Testing a trial state with one node for a hindered plane rotor

A plane rotor has H = −d²/dθ² + V with V = −(1/4) cos θ, on 2π-periodic functions and in units of its rotational constant. E₀ < E₁ < … are its levels among states even in θ. With c = cos θ ∈ [−1, 1], V = −c/4. The state ψ = c − 3/4 has as many nodes as the eigenfunction of E₁, and mean energy C. Prove or refute the claim E₁ ≤ C.

Bounds are rounded outwards (lower ones down, upper ones up), and C is rounded towards E₁. Gaps and percentages come from the rounded numbers as printed.

The variational principle covers the trial state only if it is orthogonal to the exact lowest state. Here ψ′ = −sin θ. Averaging over the normalized measure, ⟨cⁿ⁺²⟩/⟨cⁿ⟩ = (n + 1)/(n + 2) and odd moments vanish, so ⟨c²⟩ = 1/2. Then
  norm = ⟨c² − 3c/2 + 9/16⟩ = 1/2 + 9/16 = 17/16
  kinetic = ⟨−c² + 1⟩ = −1/2 + 1 = 1/2
  potential = ⟨−c³/4 + 3c²/8 − 9c/64⟩ = 3/16
so C = (1/2 + 3/16)/(17/16) = 11/17 < 0.6471.

Without V, level n is n². Since
  V + 1/4 = 1/4 − c/4 = (1/4)(1 − c) ≥ 0
min–max gives E₁ ≥ 1 − 1/4 = 3/4. That exceeds C, so the claim is false.

A second Ritz value is always an upper bound. Take φ = 1 and the orthogonal χ = c. Matrix elements are taken as (g, Hh) = ∫(g′h′ + Vgh). Averaging over the normalized measure, ⟨cⁿ⁺²⟩/⟨cⁿ⟩ = (n + 1)/(n + 2) and odd moments vanish, so ⟨c²⟩ = 1/2. Then
  (φ, Hφ) = ⟨−c/4⟩ = 0
  (φ, Hχ) = ⟨−c²/4⟩ = −1/8
  (χ, Hχ) = ⟨−c³/4 − c² + 1⟩ = −1/2 + 1 = 1/2
  ‖χ‖² = ⟨c²⟩ = 1/2
The Ritz values solve E(E − 1) = 1/32, so E₀ ≤ 1/2 − √((1/2)² + 1/32) = 1/2 − 3√2/8 < −0.0303 and E₁ ≤ 1/2 + √((1/2)² + 1/32) = 1/2 + 3√2/8 < 1.0304.

So 0.7500 ≤ E₁ ≤ 1.0304, a gap of 26% of the spacing E₁ − E₀ (1.06). Numerically (uncertified) E₁ ≈ 1.02523. On the same scale the lower bound misses it by 26%, and the upper by 0.49%.